Spectral gap of a quantum graph with ten vertices and eleven wires

The wires are AB, BC, CG, DE, EF, EI of length 1; AC, AH, BD, DG, GJ of length 2. The Hamiltonian is −d²/dx², with ψ continuous and outgoing slopes that add up to zero at each vertex, so λ₁ = 0. Bound the gap λ₂. Does an extra wire raise it or lower it?

Bounds are rounded outwards (lower ones down, upper ones up). Percentages and ratios come from the printed bounds.

Cutting AH, DE, EF, EI or GJ disconnects the graph, so rearrangement compares it only with an interval of the same length 16 (Nicaise): λ₂ ≥ π²/256 ≥ 0.0385.

From above, take ψ linear on each wire, with A = −6, B = −3, C = −3, D = 5, E = 10, F = 11, G = 0, H = −9, I = 11, J = −1.

wire | ℓ | ∫ψ′² | ∫ψ | ∫ψ²
AB | 1 | 9 | −9/2 | 21
AC | 2 | 9/2 | −9 | 42
AH | 2 | 9/2 | −15 | 114
BC | 1 | 0 | −3 | 9
BD | 2 | 32 | 2 | 38/3
CG | 1 | 9 | −3/2 | 3
DE | 1 | 25 | 15/2 | 175/3
DG | 2 | 25/2 | 5 | 50/3
EF | 1 | 1 | 21/2 | 331/3
EI | 1 | 1 | 21/2 | 331/3
GJ | 2 | 1/2 | −1 | 2/3
all | 16 | 99 | 3/2 | 498

With its mean removed, λ₂ ≤ 99/(498 − (3/2)²/16) = 2112/10621 ≤ 0.1989.

On all such functions, ∫ψ′² − 0.18∫ψ² has the diagonal (1.7, 2.26, 2.26, 1.7, 2.82, 0.94, 1.7, 0.38, 0.94, 0.38) and the off-diagonals −1.03 for ℓ = 1 and −0.56 for ℓ = 2. Of its pivots 1.70, 1.64, 0.929, 1.27, 1.99, 0.406, −1.25, 0.682, 0.075, 0.246, one is negative, so these functions' gap exceeds 0.18. The rest of a general ψ vanishes at the vertices, adds its energy without a cross term, and costs at least π²/4. By Cauchy–Schwarz, 1/λ₂ ≤ 1/0.18 + 4/π², so λ₂ ≥ 0.1677. Dividing the wires into equal elements, the same two arguments give:

length | nodes | lower | upper | width/upper | time
1 | 15 | 0.1905 | 0.1943 | 2.0% | 1 ms
1/2 | 31 | 0.19106 | 0.19200 | 0.49% | 1 ms
1/4 | 63 | 0.19119 | 0.19143 | 0.13% | 4 ms
1/8 | 127 | 0.191220 | 0.191279 | 0.031% | 10 ms

On a wire of length ℓ, a solution of energy k² is fixed by its end values, which allows an exact count. The number of levels below k² is Σ⌊kℓ/π⌋ plus the number of negative Gaussian pivots of the vertex matrix with diagonal Σ cot kℓ and off-diagonals −1/sin kℓ.

Here every kℓ is below π, so only the pivots count.

k | pivots, A to J | count
0.43729 | 3.81, 3.65, 1.92, 2.68, 4.34, 0.853, −5.08, 1.24, 0.00095, 0.048 | 1
0.43731 | 3.81, 3.65, 1.92, 2.68, 4.34, 0.853, −5.08, 1.24, 0.00076, −0.059 | 2

The count alone gives 0.191222 ≤ λ₂ ≤ 0.191241, and its lower bound is 5.0 times the first one.

An extra wire adds both a connection and some length. The same count is repeated for four of the 45 pairs of vertices, starting where the trial ψ differs most.

added | ℓ | trial ψ at its vertices | new λ₂ ≥ | new λ₂ ≤ | change of midpoint
FH | 1 | 11, −9 | 0.26354 | 0.26355 | +38%
FH | 3 | 11, −9 | 0.20260 | 0.20261 | +5.9%
FH | 8 | 11, −9 | 0.10253 | 0.10254 | −46%
CE | 1 | −3, 10 | 0.26483 | 0.26484 | +38%
CE | 3 | −3, 10 | 0.23315 | 0.23316 | +22%
CE | 8 | −3, 10 | 0.13912 | 0.13913 | −27%
AG | 1 | −6, 0 | 0.20199 | 0.20200 | +5.6%
AG | 3 | −6, 0 | 0.18834 | 0.18835 | −1.5%
AG | 8 | −6, 0 | 0.14224 | 0.14225 | −26%
BG | 1 | −3, 0 | 0.19401 | 0.19402 | +1.5%
BG | 3 | −3, 0 | 0.18989 | 0.18990 | −0.70%
BG | 8 | −3, 0 | 0.15663 | 0.15664 | −18%

Among these, the largest rise is 38%, for CE of length 1, and the largest fall is 46%, for FH of length 8.